The best order of 5 unequal ions in a linear harmonic trap

5 classical particles move on the x axis: 2 of kind A (charge q = 1, trap energy 0.5x²), 2 of kind B (charge q = 2, trap energy x²) and 1 of kind C (charge q = 6, trap energy 3x²). A pair at distance r adds qq′/r. Find the order in the ground state, and enclose its energy E₀.

Bounds, including the cost of other orders, are rounded outwards (lower ones down, upper ones up), and the closest rival's energy down and its slack up. Percentages come from the printed bounds.

Clusters first. Write each trap energy as kx²/2. The k total 12, so Lagrange's identity bounds the trap energy below by Σ_pairs kk′r²/24, and each pair can be minimized alone.
pair | number | energy | best r | minimum
AA | 1 | (1/24)r² + 1/r | 2.289 | 0.6552
AB | 4 | (1/12)r² + 2/r | 2.289 | 1.3104
AC | 2 | (1/4)r² + 6/r | 2.289 | 3.9311
BB | 1 | (1/6)r² + 4/r | 2.289 | 2.6207
BC | 2 | (1/2)r² + 12/r | 2.289 | 7.8622
So E₀ ≥ 32.10. The sum of a triple's three such pair energies has the minimum (certified as below) ABA 3.572 (×2), ACA 8.892 (×1), ABB 5.759 (×2), ACB 13.806 (×4), BCB 19.665 (×1). Each pair lies in 3 triples, and dividing the total by 3 gives E₀ ≥ 34.14. The 5 clusters of 4, divided by 3, give 36.27.

In a fixed order each pair energy is convex in x′ − x, so it lies above its tangent at trial positions, a constant force qq′/r². The particles then decouple. With G the net force on one from the others, minimizing kx²/2 − Gx gives E ≥ E_trial − Σ (kx − G)²/(2k) for that whole order. Take ABCBA at −2.7, −1.6, 0, 1.6, 2.7. For each later particle, a row gives the distance, the pair energy and the force on that particle.
A₁ | 1.1, 1.8182, 1.653 | 2.7, 2.2222, 0.823 | 4.3, 0.4651, 0.108 | 5.4, 0.1852, 0.034
B₂ | 1.6, 7.5, 4.688 | 3.2, 1.25, 0.391 | 4.3, 0.4651, 0.108
C₃ | 1.6, 7.5, 4.688 | 2.7, 2.2222, 0.823
B₄ | 1.1, 1.8182, 1.653
particle | G | kx | slack
A₁ | −2.618 | −2.7 | 0.0034
B₂ | −3.534 | −3.2 | 0.028
C₃ | 0 | 0 | 0
B₄ | 3.534 | 3.2 | 0.028
A₅ | 2.618 | 2.7 | 0.0034
The rows' pair energies sum to 4.6907 + 9.2151 + 9.7222 + 1.8182, and the trap adds 12.4100. The minimum for ABCBA is therefore in [37.793, 37.857].

trial for ABCBA | lower | upper | gap/E₀
equal spacing 1.4 from −2.8, matched to the equilibrium | 33.5 | 38.7 | 14%
equilibrium rounded to 0.1 | 37.793 | 37.857 | 0.17%
equilibrium rounded to 0.01 | 37.84631 | 37.84646 | 0.00040%
equilibrium rounded to 0.001 | 37.8464299 | 37.8464314 | 4.0×10⁻⁶%
Measured from the final upper bound, the cluster bounds leave 15%, 9.8% and 4.2%.

The closest rival, ABCAB, taken at −2.71, −1.63, −0.01, 1.36, 2.33, has the unbalanced forces 0.033, −0.077, 0.067, −0.005, −0.009, so it can't go below its energy less its slack, 38.055 − 0.003 = 38.052. Certifying all 16 orders (up to reflection) at their equilibria, in interval arithmetic, took 0.02 s.
rank | order | spacings | E, at least
1 | ABCBA | 1.07, 1.63, 1.63, 1.07 | 37.8464311
2 | ABCAB | 1.07, 1.63, 1.37, 0.97 | 38.055
3 | AACBB | 0.86, 1.44, 1.57, 1.18 | 38.098
4 | AABCB | 0.81, 0.91, 1.55, 1.76 | 38.206
5 | BACAB | 0.97, 1.37, 1.37, 0.97 | 38.264
6 | ABACB | 1.04, 0.88, 1.31, 1.76 | 38.270
7 | ABBCA | 1.04, 1.07, 1.54, 1.66 | 38.349
8 | BAACB | 0.91, 0.67, 1.29, 1.76 | 38.565
9 | ACBAB | 1.66, 1.52, 0.85, 0.92 | 38.630
10 | ACABB | 1.66, 1.29, 0.84, 1.14 | 38.648
11 | AABBC | 0.80, 0.88, 1.01, 1.52 | 39.38
12 | ABBAC | 1.03, 1.04, 0.82, 1.28 | 39.48
13 | ABABC | 1.02, 0.83, 0.81, 1.51 | 39.52
14 | BABAC | 0.90, 0.82, 0.81, 1.28 | 39.78
15 | BAABC | 0.89, 0.63, 0.79, 1.51 | 39.85
16 | BBAAC | 1.12, 0.79, 0.62, 1.26 | 39.89
The first equilibrium's energy is at most 37.8464312. So 37.8464311 ≤ E₀ ≤ 37.8464312, and the ground state is ABCBA. Any inequivalent order costs at least 0.20 more, about 0.53% of E₀.